Density-matrix bounds for the hydroxymethyl anion (H₂COH⁻) as it twists about C–O, (6e, 6o)

The model geometry is Cs, with these bond lengths in Å: C–O 1.48; C–H1, C–H2 1.13; O–H3 0.97. Angles: H1–C–O 106°, H3–O–C 110°. Dihedral: H1–C–O–H3 53°. From there the two halves turn rigidly about C–O, until the dihedral H1–C–O–H3 is θ = 0°, 30°, 60°, 90°, 120°, 150° and 180°. At each point H is the Coulomb Hamiltonian of 6 electrons in the 6 natural orbitals of a singlet CASSCF/cc-pVDZ solution, with 6 inner orbitals kept full. This finite model is defined by its integrals in double precision, and its lower bounds say nothing about the continuum.

Orbitals at 60° (main atomic weights):
1: σ(C–H2); C 2p 37%, H2 1s 35%
2: σ(C–O, C–H2); O 2p 48%, C 2p 25%
3: σ(O–H3); O 2p 62%, H3 1s 26%
4: σ*(C–O, C–H, O–H); C 2p 27%, C 2s 15%, O 2p 14%, non-valence 11%
5: σ*(O–H3); H3 1s 45%, O 2p 30%
6: σ*(C–H2); C 2p 49%, H2 1s 33%, non-valence 10%

E(θ) is H's lowest singlet eigenvalue, in millihartree (mEh) from −114.336 hartree. The correlation energy will mean its depth below the restricted Hartree–Fock solution of H that is reached from Φ, the closed-shell determinant of these orbitals with most weight in that state. How do the lower bounds hold up along this path, and do MP2 or coupled cluster fall below them?

Energy bounds are rounded outwards (lower ones down, upper ones up), and MP2, CCSD and CCSD(T) energies towards E. The bounds' gaps, and the percentages that follow, come from the printed numbers.

⟨H⟩ is linear in the one- and two-electron density matrices (the moments), so its minimum under conditions that every state obeys is a lower bound, here certified in interval arithmetic. The minimizing moments are called the optimum. With annihilators a, occupations n = a†a and their total N, ⟨B†B⟩ ≥ 0 for any linear combination B of monomials aa (D), a†a† (Q) or a†a (G). For aaa (T1) or a†aa (T2), the three-electron terms cancel in ⟨B†B + BB†⟩ ≥ 0. The moments are spin-invariant, and obey the sum rules ⟨X(N − 6)⟩ = ⟨XS_z⟩ = 0 for X = 1 or a†a.

Full CI gives the trial state Ψ, which is numerically exact, so the gaps below are the lower bounds' own slack.
θ | natural occupations | weight of Φ | correlation energy | E ≤
0° | 1.98 1.98 1.97 0.03 0.03 0.02 | 0.96 | 72.7 | −67.207
30° | 1.98 1.98 1.97 0.03 0.03 0.02 | 0.96 | 72.9 | −71.598
60° | 1.98 1.97 1.97 0.03 0.03 0.02 | 0.96 | 73.1 | −73.090
90° | 1.98 1.97 1.97 0.03 0.03 0.02 | 0.96 | 73.1 | −69.866
120° | 1.98 1.97 1.97 0.03 0.03 0.02 | 0.96 | 72.8 | −65.976
150° | 1.98 1.97 1.97 0.03 0.03 0.02 | 0.96 | 72.6 | −65.820
180° | 1.98 1.98 1.97 0.03 0.02 0.02 | 0.96 | 72.5 | −68.887

Lower bounds, with each gap as a share of the correlation energy:
θ | DQ | DQG | DQG+T1 | DQG+T1+T2
0° | −211.5 (198%) | −70.06 (3.9%) | −67.835 (0.86%) | −67.320 (0.16%)
30° | −218.8 (202%) | −74.43 (3.9%) | −72.234 (0.87%) | −71.715 (0.16%)
60° | −223.6 (206%) | −76.06 (4.1%) | −73.758 (0.91%) | −73.215 (0.17%)
90° | −222.8 (209%) | −72.99 (4.3%) | −70.562 (0.95%) | −69.995 (0.18%)
120° | −218.8 (210%) | −69.13 (4.3%) | −66.671 (0.95%) | −66.105 (0.18%)
150° | −216.1 (207%) | −68.82 (4.1%) | −66.480 (0.91%) | −65.944 (0.17%)
180° | −215.6 (202%) | −71.72 (3.9%) | −69.514 (0.86%) | −69.005 (0.16%)
mean seconds | 0.1 | 0.2 | 0.4 | 2.4

Next is the DQG optimum, uncertified. An eigenvalue is the least value of a condition's mean square over B with coefficients of norm 1 (– if above −10⁻⁵).
θ | DQG gap | largest difference from Ψ's occupations | T1 eigenvalue | T2 eigenvalue | gap closed by T1
0° | 2.853 | 0.0021 | −0.0032 | −0.0049 | 78%
30° | 2.832 | 0.0021 | −0.0031 | −0.0049 | 78%
60° | 2.97 | 0.0022 | −0.0031 | −0.0051 | 78%
90° | 3.124 | 0.0023 | −0.0031 | −0.0053 | 78%
120° | 3.154 | 0.0023 | −0.0031 | −0.0053 | 78%
150° | 3.00 | 0.0022 | −0.0031 | −0.0052 | 78%
180° | 2.833 | 0.0022 | −0.0031 | −0.0049 | 78%

At 60°, Ψ has the leading weights |222000⟩ 0.964, |220020⟩ 0.0068, |211110⟩ 0.0056 (digits are occupations of that point's natural orbitals, in order). The DQG optimum violates T1, for example on orbitals 1 [σ(C–H2)], 2 [σ(C–O, C–H2)], 3 [σ(O–H3)], 4 [σ*(C–O, C–H, O–H)] and 6 [σ*(C–H2)]. Take B₁ = a₆↑a₃↑a₂↑ and B₂ = a₄↑a₂↑a₁↑ (braces are anticommutators).
rounded mean of | Ψ | DQG
{B₁†, B₁} = n₂↑n₃↑n₆↑ + (1−n₂↑)(1−n₃↑)(1−n₆↑) = 1 − n₂↑ − n₃↑ − n₆↑ + n₂↑n₃↑ + n₂↑n₆↑ + n₃↑n₆↑ | 0.0054 | 0.0045
{B₂†, B₂} = n₁↑n₂↑n₄↑ + (1−n₁↑)(1−n₂↑)(1−n₄↑) | 0.0017 | 0.0001
{B₁†, B₂} = −[n₂↑ + (1−n₂↑)]a†₃↑a†₆↑a₄↑a₁↑ = −a†₃↑a†₆↑a₄↑a₁↑ | −0.0010 | −0.0019
In the last column the cross term's size exceeds the Cauchy–Schwarz limit √(0.0045×0.0001) = 0.0007. For B = B₁ + 2B₂, ⟨B†B + BB†⟩ = 0.0045 + 4×0.0001 − 4×0.0019 = −0.0027, against 0.0082 in Ψ. Alone, this 2×2 block gains next to nothing.

That optimum also violates T2, for example on orbitals 2 [σ(C–O, C–H2)], 3 [σ(O–H3)], 4 [σ*(C–O, C–H, O–H)] and 5 [σ*(O–H3)]. Take B₁ = a†₃↓a₃↑a₂↑ and B₂ = a†₄↓a₅↑a₃↑.
rounded mean of | Ψ | DQG
{B₁†, B₁} = n₂↑n₃↑(1−n₃↓) + (1−n₂↑)(1−n₃↑)n₃↓ = n₃↓ + n₂↑n₃↑ − n₂↑n₃↓ − n₃↑n₃↓ | 0.00239 | 0.00187
{B₂†, B₂} = n₃↑(1−n₄↓)n₅↑ + (1−n₃↑)n₄↓(1−n₅↑) | 0.00203 | 0.00070
{B₁†, B₂} = −[n₃↑ + (1−n₃↑)]a†₂↑a†₄↓a₅↑a₃↓ = −a†₂↑a†₄↓a₅↑a₃↓ | 0.00096 | 0.00160
In the last column the cross term's size exceeds the Cauchy–Schwarz limit √(0.00187×0.00070) = 0.00114. For B = B₁ − B₂, ⟨B†B + BB†⟩ = 0.00187 + 0.00070 − 2×0.00160 = −0.00063, against 0.00250 in Ψ. Alone, this 2×2 block gains next to nothing.

At 120°, where the DQG gap is largest in mEh, Ψ has the leading weights |222000⟩ 0.964, |220020⟩ 0.0064, |211110⟩ 0.0037. The DQG optimum violates T1, for example on orbitals 1 [σ(C–H2)], 2 [σ(C–O, C–H2)], 3 [σ(C–O, O–H3)] and 4 [σ*(C–O, C–H2)]. Take B₁ = a₄↑a₃↑a₂↑ and B₂ = a₄↑a₂↑a₁↑.
rounded mean of | Ψ | DQG
{B₁†, B₁} = n₂↑n₃↑n₄↑ + (1−n₂↑)(1−n₃↑)(1−n₄↑) = 1 − n₂↑ − n₃↑ − n₄↑ + n₂↑n₃↑ + n₂↑n₄↑ + n₃↑n₄↑ | 0.0044 | 0.0045
{B₂†, B₂} = n₁↑n₂↑n₄↑ + (1−n₁↑)(1−n₂↑)(1−n₄↑) | 0.0019 | 0.0006
{B₁†, B₂} = −[n₂↑n₄↑ − (1−n₂↑)(1−n₄↑)]a†₃↑a₁↑ = (1 − n₂↑ − n₄↑)a†₃↑a₁↑ | 0.0022 | 0.0028
In the last column the cross term's size exceeds the Cauchy–Schwarz limit √(0.0045×0.0006) = 0.0016. For B = B₁ − 2B₂, ⟨B†B + BB†⟩ = 0.0045 + 4×0.0006 − 4×0.0028 = −0.0043, against 0.0032 in Ψ. Alone, this 2×2 block gives E ≥ −69.10, closing 1.0% of the gap.

That optimum also violates T2, for example on orbitals 1 [σ(C–H2)], 2 [σ(C–O, C–H2)], 4 [σ*(C–O, C–H2)], 5 [σ*(O–H3)] and 6 [σ*(C–H2)]. Take B₁ = a†₄↓a₆↑a₁↑, B₂ = a†₅↓a₄↑a₂↑ and B₃ = a†₄↓a₄↑a₂↑, with {B₁†, B₂} = 0.
rounded mean of | Ψ | DQG
{B₁†, B₁} = n₁↑(1−n₄↓)n₆↑ + (1−n₁↑)n₄↓(1−n₆↑) = n₄↓ − n₁↑n₄↓ + n₁↑n₆↑ − n₄↓n₆↑ | 0.00609 | 0.00794
{B₂†, B₂} = n₂↑n₄↑(1−n₅↓) + (1−n₂↑)(1−n₄↑)n₅↓ | 0.00680 | 0.00588
{B₃†, B₃} = n₂↑n₄↑(1−n₄↓) + (1−n₂↑)(1−n₄↑)n₄↓ | 0.00478 | 0.00275
{B₁†, B₃} = [(1−n₄↓) + n₄↓]a†₁↑a†₆↑a₄↑a₂↑ = a†₁↑a†₆↑a₄↑a₂↑ | −0.00433 | −0.00432
{B₂†, B₃} = −[n₂↑n₄↑ − (1−n₂↑)(1−n₄↑)]a†₄↓a₅↓ = (1 − n₂↑ − n₄↑)a†₄↓a₅↓ | 0.00109 | 0.00241
For B = B₁ − B₂ + 2B₃, the last column gives ⟨B†B + BB†⟩ = 0.00794 + 0.00588 + 4×0.00275 − 4×0.00432 − 4×0.00241 = −0.00210, against 0.01033 in Ψ. Alone, this 3×3 block gains next to nothing.

At 150°, Ψ has the leading weights |222000⟩ 0.964, |220020⟩ 0.0035, |211020⟩ 0.0028. The DQG optimum violates T1, for example on orbitals 3 [σ(C–O, O–H3)], 4 [σ*(C–O, C–H2)], 5 [σ*(O–H3)] and 6 [σ*(C–H2)]. Take B₁ = a₅↓a₅↑a₃↑, B₂ = a₅↓a₄↑a₃↑ and B₃ = a₆↑a₅↓a₃↑.
rounded mean of | Ψ | DQG
{B₁†, B₁} = n₃↑n₅↑n₅↓ + (1−n₃↑)(1−n₅↑)(1−n₅↓) = 1 − n₃↑ − n₅↑ − n₅↓ + n₃↑n₅↑ + n₃↑n₅↓ + n₅↑n₅↓ | 0.0081 | 0.0062
{B₂†, B₂} = n₃↑n₄↑n₅↓ + (1−n₃↑)(1−n₄↑)(1−n₅↓) | 0.0055 | 0.0047
{B₃†, B₃} = n₃↑n₅↓n₆↑ + (1−n₃↑)(1−n₅↓)(1−n₆↑) | 0.0056 | 0.0042
{B₁†, B₂} = [n₃↑n₅↓ − (1−n₃↑)(1−n₅↓)]a†₅↑a₄↑ = −(1 − n₃↑ − n₅↓)a†₅↑a₄↑ | −0.0044 | −0.0041
{B₁†, B₃} = −[n₃↑n₅↓ − (1−n₃↑)(1−n₅↓)]a†₅↑a₆↑ = (1 − n₃↑ − n₅↓)a†₅↑a₆↑ | −0.0021 | −0.0025
{B₂†, B₃} = −[n₃↑n₅↓ − (1−n₃↑)(1−n₅↓)]a†₄↑a₆↑ = (1 − n₃↑ − n₅↓)a†₄↑a₆↑ | −0.0021 | −0.0025
For B = B₁ + B₂ + B₃, the last column gives ⟨B†B + BB†⟩ = 0.0062 + 0.0047 + 0.0042 − 2×0.0041 − 2×0.0025 − 2×0.0025 = −0.0031, against 0.0020 in Ψ. Alone, this 3×3 block, the better of two tried, gives E ≥ −68.76, closing 2.0% of the gap.

MP2, CCSD (iterated from the CISD amplitudes) and CCSD(T) are floating-point values for the same H, on the restricted Hartree–Fock solution that Φ relaxes to.
θ | HOMO–LUMO gap (hartree) | MP2 | CCSD | CCSD(T)
0° | 1.17 | −48.8 | −67.059 | −67.113
30° | 1.17 | −53.1 | −71.444 | −71.501
60° | 1.17 | −54.5 | −72.927 | −72.991
90° | 1.16 | −51.3 | −69.695 | −69.765
120° | 1.16 | −47.5 | −65.805 | −65.876
150° | 1.16 | −47.4 | −65.657 | −65.722
180° | 1.17 | −50.5 | −68.734 | −68.793
All the values shown lie above the upper bounds, and so above E.

One point's lower bound and another's upper bound enclose E(150°) − E(60°), which the trial energies put at 7.27.
conditions | at least | at most | width over that
DQG | −68.82 − (−73.090) = 4.27 | −65.820 − (−76.06) = 10.24 | 82%
DQG+T1 | −66.480 − (−73.090) = 6.61 | −65.820 − (−73.758) = 7.938 | 18%
DQG+T1+T2 | −65.944 − (−73.090) = 7.146 | −65.820 − (−73.215) = 7.395 | 3.4%
DQG+T1 proves that 60° is the lowest of these points in this orbital space, whereas DQG cannot rule out 30°.